Ground-state energy of soft matter in the plane with the contact repulsion max(0, 1 − r/1.6)^(3/2)

Identical classical particles lie in the plane at mean density 1, with the pair energy v(r) = max(0, 1 − r/1.6)^(3/2). They may coincide. Bound e₀, the infimum of the energy per particle e over all periodic configurations, with any cell and any number of particles in it.

Bounds are rounded outwards (lower ones down, upper ones up). Unless stated otherwise, gaps come from the printed bounds, and shares of the gap are rounded so that they add up.

Poisson summation gives, for any smooth and rapidly falling radial h,
e = [ĥ(0) − h(0)]/2 + ½ Σ n (v − h)(r) + ½ Σ m ĥ(k),
where n is the mean number of partners at distance r, m ≥ 0 is the Bragg intensity at |k| > 0 (1 for each reciprocal vector of a lattice), and transforms use exp(−2πik·x). The first term is Cohn and Kumar's bound if h ≤ v and ĥ ≥ 0. Numerically v̂(0) = 1.83828, and v̂ stays above −10⁻⁵ up to k = 4.

The best trial crystal from a wider scan, and four of its rivals, with each pair on a site costing v(0) = 1. Both v and e use the unrounded r, and e covers all shells, with the tail bounded.
crystal | per site | first three r (n) on other sites | v(r) | e, at most
honeycomb | 1 | 0.877 (3), 1.52 (6), 1.755 (3) | 0.304, 0.0112, 0 | 0.4891
square | 1 | 1 (4), 1.414 (4), 2 (4) | 0.230, 0.0396, 0 | 0.5385
kagome | 1 | 0.931 (4), 1.612 (4), 1.861 (6) | 0.271, 0, 0 | 0.5413
triangular | 2 | 1.52 (12), 2.632 (12), 3.039 (12) | 0.0112, 0, 0 | 0.5675
square | 2 | 1.414 (8), 2 (8), 2.828 (8) | 0.0396, 0, 0 | 0.659
Thick alternating slabs of two crystals do better: honeycomb with 1 per site (volume 0.99 per particle, e ≤ 0.4981) and rectangular (b/a = 1.8) with 1 per site (volume 1.02 per particle, e ≤ 0.4707). The lever rule gives them 2/3 and 1/3 of the particles, so e₀ ≤ 0.4890.

A certificate of degree 3. With x = 0.5πr² and y = πk²/0.5, the transform takes x, x², x³ times e⁻ˣ to 1 − y, 2 − 4y + y², 6 − 18y + 9y² − y³ times 0.5^(−1) e⁻ʸ. So
h = (0.78 + 0.0803x + 0.161x² − 0.0586x³) e⁻ˣ has
ĥ = 0.5^(−1) (0.8307 + 0.3305y − 0.3664y² + 0.0586y³) e⁻ʸ.
Interval arithmetic proves h ≤ v and ĥ ≥ 0. It's nearly tight at r = 0.75 (v = 0.3872, h = 0.3869), r = 1.55 (v = 0.005524, h = 0.005200) and k = 0.76 (ĥ = 0.00029). With ĥ(0) = 1.6614 it gives e₀ ≥ 0.440.

Higher degrees, verified in the same way, with the best of five widths. Gaps are relative to the correlation energy, 0.4301, by which the upper bound undercuts the 0.9191 of uncorrelated particles. The shells (uncertified) are the first with a weight over 0.001 in the relaxed optimum, the cheapest n, m ≥ 0 that obey Poisson's formula to that degree. No configuration need have them.
degree | x/πr² | r (n) | k (m) | lower bound | gap | seconds (for that width)
3 | 0.5 | 0.753 (2.16), 1.552 (10.4) | 0.758 (2.27) | 0.4429 | 11% | 0.05
7 | 0.8 | 0.731 (1.38), 1.016 (1.63), 1.568 (8.68) | 0.761 (1.9), 1.387 (6.73) | 0.4676 | 5.0% | 0.08
15 | 0.8 | 0.847 (2.58), 1.093 (0.43), 1.559 (8.2) | 0.761 (1.63), 1.359 (7.13) | 0.4722 | 3.9% | 0.07
27 | 1.5 | 0.843 (2.51), 1.072 (0.5), 1.559 (8.2) | 0.761 (1.63), 1.358 (7.1) | 0.4723 | 3.9% | 0.2
41 | 1.5 | 0.843 (2.49), 1.058 (0.51), 1.559 (8.2) | 0.761 (1.63), 1.358 (7.11) | 0.4723 | 3.9% | 0.3
So 0.4723 ≤ e₀ ≤ 0.4890.

The gap, from unrounded values, shell by shell in the best trial state (within a slab, m is multiplied by its density):
crystal, per site | shell | n or m | share of gap
honeycomb, 1 | r = 0.873 | 3 | 0.1%
honeycomb, 1 | r = 1.512 | 6 | 5.8%
honeycomb, 1 | k = 0.764 | 1.52 | 0.1%
honeycomb, 1 | k = 1.323 | 6.06 | 4.6%
rectangular, 1 | r = 0.753 | 2 | 0.9%
rectangular, 1 | r = 1.355 | 2 | 3.6%
rectangular, 1 | k = 0.738 | 1.96 | 2.4%
rectangular, 1 | k = 1.328 | 1.96 | 0.5%
The density difference between the slabs, which is intensity near k = 0, supplies 1.1%. Farther shells supply 80.9%.

The last h also proves e₀ ≥ 0.89154ρ − 0.41924 at every density ρ.

The relaxed optimum ignores that particles are indivisible. Its shells, unrounded, give the count X in a random disc of area 2.2 the variance 0.147, but an integer with that mean has at least 0.16. Averaging (X − 2)(X − 3) ≥ 0 gives Yamada's condition Σ n γ(r) ≥ 2.8, where γ is the overlap of two such windows, which ends at r = 1.674. So h + λγ ≤ v adds 1.4λ to the bound. With λ ≈ 0.069 and a new h of degree 41, 0.4725 ≤ e₀ ≤ 0.4890, which closes 1.2% of the gap. The first shells move to r (n) = 0.844 (2.5), 1.058 (0.46), 1.55 (8.14), 2.207 (4.07).